Bounds without integrals for a hindered plane rotor

(a) A plane rotor has H = −d²/dθ² + V with V = −cos θ + cos 3θ, on 2π-periodic functions and in units of its rotational constant. E₀ is its lowest energy among states odd in θ. Enclose E₀ between the extremes of local energies.
(b) As in (a), with V = −cos θ + 4 cos 3θ.

Bounds are rounded outwards (lower ones down, upper ones up). Gaps and percentages come from the rounded numbers as printed.

(a) Writing ψ = f(θ) sin θ turns H into −∇² + V on f, where ∇²f = f″ + 2f′ cot θ, with weight sin²θ, and V gains the constant 1. With c = cos θ ∈ [−1, 1] and the constant 1 included, V = 4c³ − 4c + 1.

The positive function φ = exp(−∫W dθ) has the local energy U = Hφ/φ = V + div W − W², where div W = W′ + 2W cot θ. Barta's inequality gives E₀ ≥ inf U. If φ has finite energy, its energy is an average of U, so E₀ ≤ sup U too.

With W = (bc² + a) sin θ, U = b²c⁶ + (2ab − b²)c⁴ + (5b + 4)c³ + (a² − 2ab)c² + (3a − 2b − 4)c + 1 − a², and inf U is largest near a = 0.627 and b = −0.779. For W = (3/5 − 18c²/25) sin θ,
  div W = 81c/25 − 18c³/5 and W² = −324c⁶/625 + 864c⁴/625 − 153c²/125 + 9/25
  U = 324c⁶/625 − 864c⁴/625 + 2c³/5 + 153c²/125 − 19c/25 + 16/25
  U − 1/2 = (c − 1/3)²[(324/625)(c² + c/3 − 4/3)² + (72/625)(c + 5/72)² + 6287/45000] + (743/33750 − c/375) ≥ 0
so E₀ ≥ 1/2 = 0.5.

The same form can make sup U small instead. For W = (4/5 − 4c²/5) sin θ,
  div W = 4c − 4c³ and W² = −16c⁶/25 + 48c⁴/25 − 48c²/25 + 16/25
  U = 16c⁶/25 − 48c⁴/25 + 48c²/25 + 9/25
  1 − U = −16c⁶/25 + 48c⁴/25 − 48c²/25 + 16/25 = (16/25)(1 − c²)(1 − c²)² ≥ 0
so E₀ ≤ 1. Here φ is smooth and bounded.

With W = (kc² + bc + a) sin θ, U = k²c⁶ + 2bkc⁵ + (2ak + b² − k²)c⁴ + (2ab − 2bk + 5k + 4)c³ + (a² − 2ak − b² + 4b)c² + (−2ab + 3a − 2k − 4)c − a² − b + 1, and inf U is largest near a = 0.691, b = −0.129 and k = −0.690. For W = (−7c²/10 − 2c/15 + 7/10) sin θ,
  div W = −7c³/2 − 8c²/15 + 7c/2 + 2/15 and W² = −49c⁶/100 − 14c⁵/75 + 1307c⁴/900 + 28c³/75 − 1307c²/900 − 14c/75 + 49/100
  U = 49c⁶/100 + 14c⁵/75 − 1307c⁴/900 + 19c³/150 + 827c²/900 − 47c/150 + 193/300
  U − 3/5 = (c + 1)(1 − c)[(c − 1/6)²[(1 − c)(49c/100 + 21/25) + 23/1200] + (841/43200 − 31c/1800)] ≥ 0
so E₀ ≥ 3/5 = 0.6.

So 0.60 ≤ E₀ ≤ 1.00, a gap of 18% of the height above the bottom of the well (2.22). Numerically (uncertified) E₀ ≈ 0.679. On the same scale the lower bounds 0.50 and 0.60 miss it by 8.1% and 3.6%, and the upper by 14%.

(b) With c = cos θ ∈ [−1, 1] and the constant 1 included, V = 16c³ − 13c + 1.

With W = (bc² + a) sin θ, U = b²c⁶ + (2ab − b²)c⁴ + (5b + 16)c³ + (a² − 2ab)c² + (3a − 2b − 13)c + 1 − a², and inf U is largest near a = 1.23 and b = −2.72. For W = (5/4 − 8c²/3) sin θ,
  div W = 109c/12 − 40c³/3 and W² = −64c⁶/9 + 124c⁴/9 − 395c²/48 + 25/16
  U = 64c⁶/9 − 124c⁴/9 + 8c³/3 + 395c²/48 − 47c/12 − 9/16
  U + 13/12 = (c − 1/4)²[(c − 5/6)²(c + 1)(64c/9 + 224/27) + (310/243 − 158c/243)] + (35/432)(1 − c)² ≥ 0
so E₀ ≥ −13/12 > −1.09.

The same form can make sup U small instead. For W = (11/5 − 16c²/5) sin θ,
  div W = 13c − 16c³ and W² = −256c⁶/25 + 608c⁴/25 − 473c²/25 + 121/25
  U = 256c⁶/25 − 608c⁴/25 + 473c²/25 − 96/25
  1 − U = −256c⁶/25 + 608c⁴/25 − 473c²/25 + 121/25 = (256/25)(1 − c²)(c² − 11/16)² ≥ 0
so E₀ ≤ 1. Here φ is smooth and bounded.

With W = (kc² + bc + a) sin θ, U = k²c⁶ + 2bkc⁵ + (2ak + b² − k²)c⁴ + (2ab − 2bk + 5k + 16)c³ + (a² − 2ak − b² + 4b)c² + (−2ab + 3a − 2k − 13)c − a² − b + 1, and inf U is largest near a = 1.44, b = −0.501 and k = −2.32. For W = (−12c²/5 − 13c/25 + 37/25) sin θ,
  div W = −12c³ − 52c²/25 + 231c/25 + 13/25 and W² = −144c⁶/25 − 312c⁵/125 + 7871c⁴/625 + 2522c³/625 − 1128c²/125 − 962c/625 + 1369/625
  U = 144c⁶/25 + 312c⁵/125 − 7871c⁴/625 − 22c³/625 + 868c²/125 − 1388c/625 − 419/625
  U + 22/25 = (c − 5/6)²[(c + 1)[(c − 1/5)²(144c/25 + 3237/500) + (1083/500)(c − 9/95)²] + 669/31100] + (8993/583125)(c + 27/92)² ≥ 0
so E₀ ≥ −22/25 = −0.88.

The same form can make sup U small instead. For W = (−31c²/16 − 21c/16 + 7/4) sin θ,
  div W = −155c³/16 − 21c²/4 + 73c/8 + 21/16 and W² = −961c⁶/256 − 651c⁵/128 + 141c⁴/16 + 1239c³/128 − 2079c²/256 − 147c/32 + 49/16
  U = 961c⁶/256 + 651c⁵/128 − 141c⁴/16 − 431c³/128 + 735c²/256 + 23c/32 − 3/4
  −9/25 − U = (c − 2/5)²[(c + 1/2)²[(1 − c)(961c/256 + 5177/640) + 3237/25600] + (22147/102400 − 3737c/32000)] + (1071/40000 − 5003c/200000) ≥ 0
so E₀ ≤ −9/25 = −0.36. Here φ is smooth and bounded.

So −0.88 ≤ E₀ ≤ −0.36, a gap of 13% of the height above the bottom of the well (3.87). Numerically (uncertified) E₀ ≈ −0.645. On the same scale the lower bounds −1.09 and −0.88 miss it by 11% and 6.1%, and the upper bounds 1.00 and −0.36 by 43% and 7.4%.